The magnetization curve of a spin-(½, ½, 2) Heisenberg strip with three sites, two triangles and one square per cell

Each cell n ∈ ℤ has spins aₙ, bₙ and cₙ of lengths ½, ½ and 2 (ħ = 1), and

H = H₀ − h Sᶻ_total, with H₀ = Σₙ [aₙ·bₙ + aₙ·cₙ + cₙ·aₙ₊₂ + aₙ·bₙ₊₁ + bₙ·aₙ₊₁ + bₙ·bₙ₊₁].

Bound M, the ground state's Sᶻ per cell, for h ≥ 0.

Bounds on energies, M and h are rounded outwards (lower ones down, upper ones up). Widths come from the printed bounds.

Let e(h) be the ground-state energy per cell. At h = 4.8, the translates of

K = 0.5 a₂·b₂ + 0.5 a₃·b₃ + a₂·c₂ + c₁·a₃ + a₂·b₃ + b₂·a₃ + b₂·b₃ − 2.4 aᶻ₂ − 2.4 aᶻ₃ − 2.4 bᶻ₂ − 2.4 bᶻ₃ − 2.4 cᶻ₁ − 2.4 cᶻ₂

add up to H. The lowest sectors of K begin at −11.000 for total Sᶻ = 3 (32 states), −13.057 for 4 (17), −12.323 for 5 (6) and −11.4 for 6 (1). So e(4.8) ≥ −13.057.

Below, L ≤ e comes in the same way from clusters of up to eight spins, with optimized weights. These are separate certificates, which are not printed, and L(4.8) = −12.612 improves on the bound from K. A matrix-product state with ⟨H₀⟩ ≤ ε and magnetization m (both rounded safely) gives e ≤ U = ε − hm, rounded up. Reversing all spins shows that M ≥ 0 for h > 0. A ground state at h is a trial state at h′, so (h′ − h)M ≤ U(h) − L(h′), and the best h′ on each side gives the last column. A cluster certificate proves M = 3 for h > 6.646.

h | ε | m | U | L | proved M
0 | −3.1108 | 1.1217 | −3.1108 | −3.422 | within ±1.98
0.6 | −2.9763 | 2 | −4.1763 | −4.396 | 1.25 to 2.01
1.2 | −2.9763 | 2 | −5.3763 | −5.542 | 1.63 to 2.01
1.8 | −2.9763 | 2 | −6.5763 | −6.701 | 1.81 to 2.02
2.4 | −2.9763 | 2 | −7.7763 | −7.869 | 1.87 to 2.02
3 | −2.9763 | 2 | −8.9763 | −9.046 | 1.90 to 2.02
3.6 | −2.9763 | 2 | −10.1763 | −10.231 | 1.930 to 2.030
4.2 | −2.9763 | 2 | −11.3763 | −11.42 | 1.94 to 2.06
4.8 | −2.9763 | 2 | −12.5763 | −12.612 | 1.96 to 2.12
5.4 | −2.1743 | 2.1511 | −13.7902 | −13.845 | 1.97 to 2.47
6 | −0.1854 | 2.5007 | −15.1896 | −15.271 | 2.24 to 2.72
6.6 | 2.4236 | 2.913 | −16.8022 | −16.816 | 2.55 to 2.997
7.2 | 3 | 3 | −18.6 | −18.6 | 3

The trial energy −2.9763 − 2h exceeds L(0.6) by at most 0.22 and L(4.8) by at most 0.0357, so 2 − 0.22/(h − 0.6) ≤ M ≤ 2 + 0.0357/(4.8 − h) in between. For 1.65 ≤ h ≤ 3.75, this keeps M within 1.79 to 2.04, where 2 is 2/3 of saturation. The trial state at h = 0.6 has, averaged over n, ⟨aᶻₙ⟩ = −0.419, ⟨bᶻₙ⟩ = 0.479, ⟨cᶻₙ⟩ = 1.940, ⟨aₙ·bₙ⟩ = −0.278, ⟨aₙ·cₙ⟩ = −1.176, ⟨cₙ·aₙ₊₂⟩ = −1.176, ⟨aₙ·bₙ₊₁⟩ = −0.294, ⟨bₙ·aₙ₊₁⟩ = −0.294 and ⟨bₙ·bₙ₊₁⟩ = 0.242.

At h = 3, the rows 0.6 and 4.8 give (−4.396 + 8.9763)/2.4 ≤ M ≤ (−8.9763 + 12.612)/1.8. That interval depends on the cluster (a run of sites in the order a₁, b₁, c₁, a₂, …) as follows.

best of up to three clusters of each length, by the sum of both L | L(0.6) | L(4.8) | M(3) | width, as a part of saturation | time
c₁…b₃ | −4.701 | −13.057 | 1.78 to 2.27 | 16% | 0.1 s
a₁…a₃ | −4.602 | −12.627 | 1.82 to 2.03 | 7.0% | 0.5 s
first table (up to 8 spins) | −4.396 | −12.612 | 1.90 to 2.02 | 4.0% | 2 s

The rounded table can't prove an exactly flat plateau, but it limits how wide one can be. A state of magnetization M has ⟨H₀⟩ ≥ L + hM for every row of the first table. To be a ground state it must lie at or below every trial energy, which is possible only between the fields listed here for chosen values of M.

M | ⟨H₀⟩ ≥ | lowest h | highest h
0 | −3.422 | 0 | (−2.9763 + 3.422)/2 ≤ 0.23
1 | −3.422 | 0 | (−2.9763 + 3.422)/(2 − 1) ≤ 0.45
2 | −3.012 | (−3.012 + 3.1108)/(2 − 1.1217) ≥ 0.11 | (−2.1743 + 3.012)/(2.1511 − 2) ≤ 5.55